Three particles of charge −1 and two of charge 2 in a parabolic dot, at coupling 0.15

In the 3D continuum and in oscillator units, H = Σ (pᵢ² + rᵢ²)/2 + 0.15Σ qᵢqⱼ/rᵢⱼ, with each pair counted once, q = −1 for three particles and q = 2 for two, and no exchange symmetry imposed. Bound the lowest energy E.

Final and intermediate bounds are rounded outwards (lower ones down, upper ones up). Gaps come from the printed numbers.

1. Hall and Post's identity. Σ pᵢ² = ((Σ pᵢ)² + Σ (pᵢ − pⱼ)²)/5, and the same holds for positions. A pair has r = rᵢⱼ, −i∇ = (pᵢ − pⱼ)/2 and g = (5/2)qᵢqⱼ times the coupling. H is the centre of mass, at 3/2, plus 2/5 of a sum over pairs of h = −∇² + r²/4 + g/r, with g = 0.375 for three −− pairs, 1.5 for one ++ pair and −0.75 for six +− pairs. Replacing each h by its lowest level bounds E from below. That is an s level, so only s levels count here. At g = 0 the first two are 3/2 and 7/2. In the first, ⟨1/r⟩ = √(2/π), which is between 0.79788 and 0.79789, ⟨r⟩ is twice that, and 1/r has the variance 1 − 2/π < 0.3634.

2. Shared kinetic energy and Bazley. An attraction can take a share t of the kinetic energy, which makes a hydrogen atom at −g²/(4t) and leaves an oscillator scaled by √(1 − t). By Cauchy–Schwarz, a repulsion lifts the lowest level by at least g/⟨r⟩, up to the next s level (Bazley).
g = 0.375: h ≥ 1.5 + min(0.375/(2·0.79789), 2) ≥ 1.73499
g = 1.5: h ≥ 1.5 + min(1.5/(2·0.79789), 2) ≥ 2.43997
g = −0.75: h ≥ 1.5·√0.6 − 0.75²/(4·0.4) ≥ 0.81033
So E ≥ 3/2 + 1.2·1.73499 + 0.4·2.43997 + 2.4·0.81033 ≥ 6.5027.

3. Temple's inequality. In the ground state at g = 0, h has the mean 3/2 + g√(2/π) and the variance g²(1 − 2/π). If the mean is below the second s level, the lowest is at least mean − variance/(second − mean). A repulsion only raises levels, and for an attraction, Weyl's inequality bounds the second s level by the oscillator's second plus the atom's first.
g = 0.375: the second s level is at least 3.5, and the mean is between 1.79920 and 1.79921, so h ≥ 1.79920 − 0.3634·0.375²/(3.5 − 1.79921) ≥ 1.76915.
g = 1.5: the second s level is at least 3.5, and the mean is between 2.69682 and 2.69683, so h ≥ 2.69682 − 0.3634·1.5²/(3.5 − 2.69683) ≥ 1.67879, and step 2's value stays.
g = −0.75: the second s level is at least 3.5·√0.74 − 0.75²/(4·0.26) ≥ 2.469, and the mean is between 0.90158 and 0.90159, so h ≥ 0.90158 − 0.3634·0.75²/(2.469 − 0.90159) ≥ 0.77116, and step 2's value stays.
So E ≥ 3/2 + 1.2·1.76915 + 0.4·2.43997 + 2.4·0.81033 ≥ 6.5437.

4. A squeezed Gaussian. Any state's mean energy bounds E from above. Take the ground state without charges, and multiply the variance of each relative (Jacobi) mode by some u, which makes its energy 0.75(u + 1/u). A pair whose variance is multiplied by s has ⟨1/r⟩ = √(2/π)/√s. A like pair has its group's factor. The variance of a +− pair comes from each particle's offset from its group's centre, with the share (n − 1)/(2n) for a group of n, and the rest from the centres' separation. Take u = 0.97 for the two modes within the negative charges, 1.02 for the mode within the positive charges and 0.83 for the motion of one sign against the other. A +− pair's variance is then multiplied by (1/3)·0.97 + (1/4)·1.02 + (5/12)·0.83 = 1109/1200.
The relative oscillators give 0.75·(2·(0.97 + 1/0.97) + 1.02 + 1/1.02 + 0.83 + 1/0.83) ≤ 6.02781, and the charges 0.15·√(2/π)·(3/√0.97 + 4/√1.02 − 12/√(1109/1200)) ≤ −0.65538. So E ≤ 3/2 + 6.02781 − 0.65538 ≤ 6.8725.

Result: 6.5437 ≤ E ≤ 6.8725. Relative to the attraction in the free ground state, 6·0.3·√(2/π) ≈ 1.44, the gaps are 25.7% (shared kinetic energy and Bazley) and 22.8% (Temple). So the charges lower the energy from 15/2.

Second case. H = Σ (pᵢ² + rᵢ²)/2 + 0.2Σ qᵢqⱼ/rᵢⱼ, with each pair counted once, q = −1 for three particles and q = 2 for two, and no exchange symmetry imposed.

1. Hall and Post's identity. H is the centre of mass, at 3/2, plus 2/5 of a sum over pairs of h = −∇² + r²/4 + g/r, with g = 0.5 for three −− pairs, 2 for one ++ pair and −1 for six +− pairs.

2. Shared kinetic energy and Bazley.
g = 0.5: h ≥ 1.5 + min(0.5/(2·0.79789), 2) ≥ 1.8133
g = 2: h ≥ 1.5 + min(2/(2·0.79789), 2) ≥ 2.7533
g = −1: h ≥ 1.5·√0.5 − 1²/(4·0.5) ≥ 0.5606
So E ≥ 3/2 + 1.2·1.8133 + 0.4·2.7533 + 2.4·0.5606 ≥ 6.122.

3. Temple's inequality.
g = 0.5: the second s level is at least 3.5, and the mean is between 1.8989 and 1.8990, so h ≥ 1.8989 − 0.3634·0.5²/(3.5 − 1.8990) ≥ 1.8421.
g = 2: the second s level is at least 3.5, and the mean is between 3.0957 and 3.0958, so h ≥ 3.0957 − 0.3634·2²/(3.5 − 3.0958) ≥ −0.5006, and step 2's value stays.
g = −1: the second s level is at least 3.5·√0.66 − 1²/(4·0.34) ≥ 2.108, and the mean is between 0.7021 and 0.7022, so h ≥ 0.7021 − 0.3634·1²/(2.108 − 0.7022) ≥ 0.4435, and step 2's value stays.
So E ≥ 3/2 + 1.2·1.8421 + 0.4·2.7533 + 2.4·0.5606 ≥ 6.157.

4. A squeezed Gaussian. Take u = 0.96 for the two modes within the negative charges, 1 for the mode within the positive charges and 0.8 for the motion of one sign against the other. A +− pair's variance is then multiplied by (1/3)·0.96 + 1/4 + (5/12)·0.8 = 271/300.
The relative oscillators give 0.75·(2·(0.96 + 1/0.96) + 1 + 1 + 0.8 + 1/0.8) = 6.04, and the charges 0.2·√(2/π)·(3/√0.96 + 4 − 12/√(271/300)) ≤ −0.8878. So E ≤ 3/2 + 6.04 − 0.8878 ≤ 6.653.

Result: 6.157 ≤ E ≤ 6.653. Relative to the attraction in the free ground state, 6·0.4·√(2/π) ≈ 1.91, the gaps are 27.8% (shared kinetic energy and Bazley) and 26.0% (Temple). So the charges lower the energy from 15/2.

Third case. H = Σ (pᵢ² + rᵢ²)/2 + 0.28Σ qᵢqⱼ/rᵢⱼ, with each pair counted once, q = −1 for three particles and q = 2 for two, and no exchange symmetry imposed.

1. Hall and Post's identity. H is the centre of mass, at 3/2, plus 2/5 of a sum over pairs of h = −∇² + r²/4 + g/r, with g = 0.7 for three −− pairs, 2.8 for one ++ pair and −1.4 for six +− pairs.

2. Shared kinetic energy and Bazley.
g = 0.7: h ≥ 1.5 + min(0.7/(2·0.79789), 2) ≥ 1.9386
g = 2.8: h ≥ 1.5 + min(2.8/(2·0.79789), 2) ≥ 3.2546
g = −1.4: h ≥ 1.5·√0.4 − 1.4²/(4·0.6) ≥ 0.1320
So E ≥ 3/2 + 1.2·1.9386 + 0.4·3.2546 + 2.4·0.1320 ≥ 5.444.

3. Temple's inequality.
g = 0.7: the second s level is at least 3.5, and the mean is between 2.0585 and 2.0586, so h ≥ 2.0585 − 0.3634·0.7²/(3.5 − 2.0586) ≥ 1.9349, and step 2's value stays.
g = 2.8: the second s level is at least 3.5, and the mean is between 3.7340 and 3.7341, which is too weak for Temple's inequality, so step 2's value stays.
g = −1.4: the second s level is at least 3.5·√0.55 − 1.4²/(4·0.45) ≥ 1.506, and the mean is between 0.3829 and 0.3830, so h ≥ 0.3829 − 0.3634·1.4²/(1.506 − 0.3830) ≥ −0.2514, and step 2's value stays.
So Temple's inequality gains nothing here.

4. A squeezed Gaussian. Take u = 0.94 for the two modes within the negative charges, 1 for the mode within the positive charges and 0.7 for the motion of one sign against the other. A +− pair's variance is then multiplied by (1/3)·0.94 + 1/4 + (5/12)·0.7 = 0.855.
The relative oscillators give 0.75·(2·(0.94 + 1/0.94) + 1 + 1 + 0.7 + 1/0.7) ≤ 6.1022, and the charges 0.28·√(2/π)·(3/√0.94 + 4 − 12/√0.855) ≤ −1.3144. So E ≤ 3/2 + 6.1022 − 1.3144 ≤ 6.288.

Result: 5.444 ≤ E ≤ 6.288. The gap is 31.5% of the attraction in the free ground state, 6·0.56·√(2/π) ≈ 2.68. So the charges lower the energy from 15/2.